The 4dσ level of Li²⁺ beside an antiproton at R = 3 bohr

An electron in ℝ³ has H = −½Δ − 3/r_A + 1/r_B in atomic units, with A and B fixed 3 apart. In ξ = (r_A+r_B)/3 and η = (r_B−r_A)/3, 4dσ has axial angular momentum m = 0, one node in ξ and 2 nodes in η. We enclose the 4dσ eigenvalue E.

Bounds are rounded outwards (lower ones down, upper ones up). Gaps and percentages come from the printed numbers, unless stated otherwise.

At R = 0 the level is the 4d state of charge 2, at −1/8. At large R, 4dσ becomes A's n = 4 parabolic state with n₁ = 1, n₂ = 2, at −9/32.

With E = −(2/9)p², 2r_Ar_B(H−E) splits into
X = −∂(ξ²−1)∂ + p²(ξ²−1) − 6ξ on ξ > 1 and Y = −∂(1−η²)∂ + p²(1−η²) − 12η on |η| < 1.
Let α be X's second eigenvalue, and β Y's third. Both grow with p, and they cancel at the p of 4dσ. So any p and λ with α ≥ λ ≥ −β prove E ≥ −(2/9)p², and the reverse inequalities prove the reverse.

For a lower bound take p = 0.705 and λ = −8.33, and put ν = 6/2p = 200/47 and x = 1.41(ξ−1). Expand in Laguerre functions, f = e^(−x/2) Σ cₖLₖ(x). X is the diagonal 2.82(k+1/2) − ν(ν−1) − 6, plus D†D with D = x d/dx + x/2 − 153/47. D†D is a sum of squares that link neighbouring k. Dropping the squares that reach k ≥ 4 can only lower X + 8.33. It leaves a diagonal tail ≥ 1.16 and this form, exact in the proof and rounded here:
−10.11c₀² − 7.292c₁² − 4.472c₂² − 1.652c₃² + (3.255c₀ + c₁)² + (2.255c₁ + 2c₂)² + (1.255c₂ + 3c₃)².
Gaussian elimination, here and below on the exact form, gives the pivots 0.485 (c₀), −23.1 (c₁), 1.99 (c₂), 0.204 (c₃). Each negative one counts an eigenvalue under λ, and with one negative pivot, α ≥ −8.33.

On series Σ (2l+1)uₗPₗ(η) of Legendre polynomials, Y − 8.33 has the form Σ [(2l+1)(l²+l−20.33)uₗ² + 12(l+1)(uₗ−uₗ₊₁)² + 0.497025(l+1)(l+2)(uₗ−uₗ₊₂)²/(2l+3)]. Dropping the squares that reach l ≥ 6 leaves a tail ≥ 21.67 and this symmetric 6×6 band matrix:
l | diagonal | to l+1 | to l+2 | pivot
0 | −7.999 | −12 | −0.3314 | −8.00
1 | −18.39 | −24 | −0.5964 | −0.391
2 | −10.47 | −36 | −0.8520 | 1404
3 | 27.39 | −48 | −1.105 | 28.3
4 | 105.9 | −60 | – | 24.5
5 | 167.5 | – | – | 11.0
With 2 negative pivots, β ≥ 8.33 and E ≥ −(2/9)(0.705)² ≥ −0.1105.

For an upper bound keep every square, but set the coefficients with k ≥ 4 or l ≥ 6 to zero, which can only raise α and β. At p = 0.698, λ = −8.5 and ν = 1500/349, X + 8.5 gives
−10.28c₀² − 7.487c₁² − 4.695c₂² − 1.903c₃² + (3.298c₀ + c₁)² + (2.298c₁ + 2c₂)² + (1.298c₂ + 3c₃)² + (0.2980c₃)²,
with pivots 0.598 (c₀), −19.4 (c₁), 2.08 (c₂), −0.107 (c₃), so α < −8.5. Y − 8.5 gives Σ [(2l+1)(l²+l−20.5)uₗ² + 12(l+1)(uₗ−uₗ₊₁)² + 0.487204(l+1)(l+2)(uₗ−uₗ₊₂)²/(2l+3)]:
l | diagonal | to l+1 | to l+2 | pivot
0 | −8.175 | −12 | −0.3248 | −8.18
1 | −18.92 | −24 | −0.5846 | −1.30
2 | −11.34 | −36 | −0.8352 | 414
3 | 26.17 | −48 | −1.083 | 24.9
4 | 105.7 | −60 | – | 12.8
5 | 239.2 | – | – | −61.8
With 3 negative pivots, β < 8.5 and E < −0.1082.

Keeping N Laguerre and L Legendre terms, and tuning p, gives these bounds on E. The spreads are the distances between the two bounds on α, and on β, at the true p.
N | L | α spread | β spread | lower | upper | gap/(−E) | time
0 | 0 | – | – | −0.982 | none | – | 5 ms
3 | 4 | 3 | 2 | −0.127 | −0.083 | 40% | 7 ms
4 | 6 | 0.008 | 0.1 | −0.1101 | −0.1087 | 1.3% | 7 ms
4 | 8 | 0.008 | 0.0001 | −0.108987 | −0.108908 | 0.072% | 7 ms
5 | 8 | 0.0002 | 0.0001 | −0.1089823 | −0.1089789 | 0.0031% | 6 ms
6 | 10 | 2×10⁻⁵ | 2×10⁻⁸ | −0.10898083 | −0.10898064 | 0.00017% | 7 ms
8 | 10 | 4×10⁻⁷ | 2×10⁻⁸ | −0.1089807873 | −0.1089807830 | 3.9×10⁻⁶% | 6 ms
The first row, with no squares, solves 6p + 3/p − 9/p² = 12. With long cuts but one whole group of squares omitted, the bound is −0.684 without 12(1−η) (528% too low), −0.177 without D†D (62% too low) and −0.1124 without p²(1−η²) (3.1% too low).

Uncertified, the eigenfunctions of X and Y for 4dσ have ⟨ξ⟩ = 3.793, ⟨ξ²⟩ = 22.25, ⟨η⟩ = −0.096 and ⟨η²⟩ = 0.373. So ⟨1/r_A⟩ = (2/3)(3.793 − 0.096)/(22.25 − 0.373) = 0.113, ⟨1/r_B⟩ = (2/3)(3.793 + 0.096)/(22.25 − 0.373) = 0.119. Their unrounded values give ⟨−½Δ⟩ = 0.111 and, by the virial theorem, dE/dR = −0.00051.

Changing the number of η nodes from 2, cuts that reach a gap of 0.01% before rounding give:
level | ξ, η nodes | p | N | L | E
2sσ | 1, 0 | 2.0 | 5 | 7 | [−0.88377, −0.88372]
3pσ | 1, 1 | 1.1 | 4 | 8 | [−0.27594, −0.27592]
4dσ | 1, 2 | 0.70 | 5 | 8 | [−0.10899, −0.10897]
5fσ | 1, 3 | 0.58 | 6 | 8 | [−0.074011, −0.074007]
6gσ | 1, 4 | 0.49 | 8 | 9 | [−0.054059, −0.054058]